Intensity-dependent Rabi model with a Kerr term: can a converged truncation be trusted?

A doublet (σz = ±1, σ₊ = σ₋† = |↑⟩⟨↓|) couples to an untruncated oscillator a. In units of a's quantum,
H = a†a + 10σz + 0.0005a†²a² + 0.6(a√(a†a) + √(a†a)a†)(σ₊ + σ₋).
Among the states that H connects to |0,↓⟩ (no quanta), the lowest level seems to settle when a few are kept. Is that plateau the sector's ground energy?

Bounds are rounded outwards (lower ones down, upper ones up). Gaps and percentages come from the printed numbers.

a√(a†a)σ₊ annihilates |0,↓⟩, and √(a†a)a†σ₊ and √(a†a)a†σ₋ alternately generate |0,↓⟩, |1,↑⟩, |2,↓⟩, |3,↑⟩, |4,↓⟩, …. In this chain d(n) = ⟨n|H|n⟩ and β(n) = ⟨n−1|H|n⟩², counting sites from 0.
|2j,↓⟩: d(2j) = 2j − 10 + 0.0005(2j)(2j−1) = 0.002j² + 1.999j − 10, β(2j) = 0.36(2j)².
|2j+1,↑⟩: d(2j+1) = (2j+1) + 10 + 0.0005(2j+1)(2j) = 0.002j² + 2.001j + 11, β(2j+1) = 0.36(2j+1)².
Thus d = −10, 11, −7.999, 13.003, −5.994, 15.01, −3.985, 17.021, … and β = 0, 0.36, 1.44, 3.24, 5.76, 9, 12.96, 17.64, ….

Cut after sites 1, 2, 3, 4, 6 and 8, the chain gives the upper bounds −10.01712888, −10.01773013, −10.01777688, −10.01778024, −10.01778063 and −10.01778064.

Further along, a flat wave of alternating sign has about this energy:
n | (d(n) + d(n+1))/2 | β(n+1) | β(n+2) | mean d minus both √β
2 | 2.502 | 3.24 | 5.76 | −1.70
4 | 4.508 | 9 | 12.96 | −2.09
10 | 10.55 | 43.56 | 51.84 | −3.25
20 | 20.7 | 158.76 | 174.24 | −5.10
40 | 41.3 | 605.16 | 635.04 | −8.50
100 | 105.5 | 3672.36 | 3745.44 | −16.3
200 | 220.5 | 14544.36 | 14689.44 | −21.3
400 | 480.5 | 57888.36 | 58177.44 | −1.30

For any weight q > 0, a link can lower the energy by at most qψ(n)² + (β/q)ψ(n−1)², by a completed square. So H ≥ diag R, with R(n) = d(n) − q(n) − β(n+1)/q(n+1) and q(0) = 0. The weights q(2j) = 0.6(2j) and q(2j+1) = 0.64(2j+1) give
R(2j) = 0.002j² + 1.999j − 10 − 0.6(2j) − 0.5625(2j+1) = 0.002j² − 0.326j − 10.5625,
R(2j+1) = 0.002j² + 2.001j + 11 − 0.64(2j+1) − 0.6(2j+2) = 0.002j² − 0.479j + 9.16.
So the lowest energy is E ≥ R(162) = −23.8465.

Now keep up to 271 sites exact. Positive Schur pivots on those sites prove each lower bound. With S = d(0) − E ≈ 10.7:
last site kept | lower (pivots) | upper (chain cut there) | gap/S | time
33 | −23.9 (tail) | −10.0 | 1.3 | 7 ms
65 | −23.9 (tail) | −10.3 | 1.3 | 10 ms
108 | −23.85 (tail) | −14.97 | 0.83 | 10 ms
158 | −23.85 (tail) | −18.67 | 0.48 | 20 ms
212 | −22.55 (tail) | −20.45 | 0.20 | 20 ms
270 | −20.66500 | −20.66489 | 1.0e-5 | 30 ms
(tail): set by the least R further out.

So the plateau is misleading: E lies at least 10.64 below −10.01778064. The last trial state peaks on site 198, |198,↓⟩, with ⟨a†a⟩ ≈ 199 and ⟨σz⟩ ≈ −0.042, where the chain cut after site 8 has ⟨a†a⟩ ≈ 0.00161 and ⟨σz⟩ ≈ −0.998 (uncertified). The first bound is short by 30% of S.